Eight spin-polarized electrons on Haldane's sphere at 2l = 26 with Coulomb repulsion in graphene's n = 1 level

N = 8 spin-polarized electrons share the 27 orbitals of one Landau level on a sphere, a finite shell with l = 13. That is the value 2l = (7/2) N − 2 of Jain's ν = 2/7 state. With n_m the number of pairs of angular momentum 2l − m (m odd), and Haldane's pseudopotentials V_m as coefficients,
H = 0.5313 n₁ + 0.3236 n₃ + 0.2526 n₅ + 0.2175 n₇ + 0.1959 n₉ + 0.1813 n₁₁ + 0.1708 n₁₃ + 0.1631 n₁₅ + 0.1574 n₁₇ + 0.1532 n₁₉ + 0.1502 n₂₁ + 0.1482 n₂₃ + 0.1472 n₂₅.
These are the rounded values for 1/r (in units of e²/εℓ) in graphene's n = 1 level (equal parts of n = 0 and n = 1), with r the chord in magnetic lengths ℓ and radius √(25/2). There is no neutralizing background. Bound the ground-state energy E.

Bounds are rounded outwards (lower ones down, upper ones up), and the certificate's constant down. Gaps come from the printed numbers, and the shares of the excess are rounded to sum to 100%.

The 13 numbers n_m ≥ 0 sum to 28. Spread evenly over the pair states they give 7.252, the mean energy of all 2,220,075 states. The occupations 100000001111000000000011100 of the L_z orbitals give E ≤ 6.417. An unrestricted determinant (0.2 s) gives E ≤ 6.209. The best vector in 46,029 occupation states (3 s) gives E ≤ 6.035. Gaps to the best upper bound are given as shares of the 1.217 gained below that mean.

Minimizing ⟨H⟩ over mean n_m, under conditions that every state obeys, bounds E from below. The rank-k density multipole has the square G_k = 8 + 2 Σ R_k(m) n_m ≥ 0, where the 6j symbol in R_k(m) = 27(−1)^m{13 13 26−m; 13 13 k} makes it a polynomial in x = (26 − m)(27 − m)/364 − 1: R₁ = x, R₂ = (1092 x² + 3 x − 364)/725.
With G₁ alone, the minimum 5.534 has n₇ = 84/37 and n₉ = 952/37, where R₁ ≈ 0.044, −0.159 and G₁ = 0. Dually, with rounded multipliers, every V_m ≥ 0.2128 + 0.1062 R₁, and Σ R_k n_m ≥ −4, so E ≥ 28·0.2128 − 4·0.1062 ≥ 5.533.
With G₁ and G₂ alone, the minimum 5.851 has n₅ ≈ 5.84, n₇ ≈ 15.86 and n₂₅ ≈ 6.30, where R₂ ≈ −0.392, −0.499, 0.984 and G₁ = G₂ = 0. Dually, again with rounded multipliers, every V_m ≥ 0.2347 + 0.1338 R₁ + 0.0463 R₂, so E ≥ 28·0.2347 − 4·0.1801 ≥ 5.851.
With G₁, …, G₃ alone, the minimum 5.931 has n₅ ≈ 13.30, n₇ ≈ 4.13, n₁₅ ≈ 1.71 and n₁₇ ≈ 8.87, where R₃ ≈ −0.364, −0.073, 0.314, 0.068 and G₁ = G₂ = G₃ = 0.
Each row gives the bound, and the multipole that its minimum violates most, both from unrounded n_m.
conditions | E ≥ | gap | worst multipole | time
G_k, k ≤ 1 | 5.534 | 41% | G₂ = −18 | <1 ms
G_k, k ≤ 2 | 5.851 | 15% | G₃ = −11 | <1 ms
G_k, k ≤ 3 | 5.931 | 8.5% | G₁₄ = −1.1 | 1 ms
G_k, k ≤ 4 | 5.931 | 8.5% | G₁₄ = −1.1 | 1 ms
G_k, k ≤ 5 | 5.931 | 8.5% | G₁₄ = −1.1 | 1 ms
G_k, k ≤ 6 | 5.931 | 8.5% | G₁₄ = −1.1 | 2 ms
G_k, k ≤ 8 | 5.931 | 8.5% | G₁₄ = −1.3 | 2 ms
G_k, k ≤ 10 | 5.931 | 8.5% | G₁₄ = −1.3 | 4 ms
G_k, k ≤ 12 | 5.931 | 8.5% | G₁₄ = −1.3 | 5 ms
G_k, k ≤ 16 | 5.931 | 8.5% | all ≥ 0 | 10 ms
Onsager's choice, subtracting the potential's own multipole expansion, gives 5.439 (gap 49%).

A rounded certificate for the full linear program subtracts
0.0764 G₁ + 0.0346 G₂ + 0.0105 G₃ + 0.0009 G₇ + 0.0002 G₁₄ + 0.0007 G₁₅
from H, leaving the constant −0.98640 and pair energies ≥ 0.24694. So E ≥ 28·0.24694 − 0.98640 ≥ 5.927. The best trial state's excess of 0.108 over that sits, by unrounded values, in n₃ (44%), G₃ (24%), G₂ (13%) and G₇ (6%), with the other 13% in smaller terms. The unrounded certificate, which isn't printed, proves the stronger 5.931.

For cubic O, O†O + OO† has no three-body part, so it constrains the n_m too. Its positivity for O = a†a†a† (T1: 35 blocks up to 5×5, 70 ms) leaves the bound as it is. Adding O = a†a†a (T2: 39 blocks up to 13×13, 0.2 s) gives 6.007 (gap 2.3%). In all, 6.007 ≤ E ≤ 6.035, with the lower bound from the run with T2, whose own certificate isn't printed.

The mean n_m for m ≤ 19 at each optimum, and the structure factor from all the unrounded n_m (uncertified):
m | x | spread evenly | linear program | + T1, T2 | best trial
1 | 0.79 | 4.07 | 0 | 0.00 | 0.01
3 | 0.52 | 3.75 | 0 | 2.56 | 3.60
5 | 0.27 | 3.43 | 13.48 | 8.71 | 6.40
7 | 0.04 | 3.11 | 3.63 | 3.78 | 4.25
9 | −0.16 | 2.79 | 0.25 | 1.69 | 2.61
11 | −0.34 | 2.47 | 0 | 1.49 | 1.96
13 | −0.50 | 2.15 | 0.19 | 1.68 | 1.87
15 | −0.64 | 1.83 | 2.83 | 2.38 | 1.99
17 | −0.75 | 1.52 | 6.40 | 2.57 | 1.96
19 | −0.85 | 1.20 | 1.22 | 1.91 | 1.61
G_k/8 for k = 1, …, 12, linear program: 0, 0, 0, 0.82, 3.21, 0.63, 0, 0.77, 0.65, 2.01, 1.65, 0.80.
+ T1, T2: 0.00, 0.05, 0.22, 0.99, 2.10, 0.98, 0.71, 0.73, 0.99, 1.27, 1.13, 0.86.
Best trial: 0.00, 0.05, 0.30, 1.13, 1.63, 1.06, 0.95, 0.91, 0.99, 1.00, 0.92, 0.79.

Adding ⟨H⟩ ≤ 6.036 (just above the upper bound) and extremizing each quantity proves that every ground state has ⟨n₁⟩ ≤ 0.26, 1.78 ≤ ⟨n₃⟩ ≤ 4.22, 6.34 ≤ ⟨G₅⟩ ≤ 20.35 and G₁ ≤ 0.335. As L(L + 1) = 182 G₁, its angular momentum is L ≤ 7, out of a possible 76.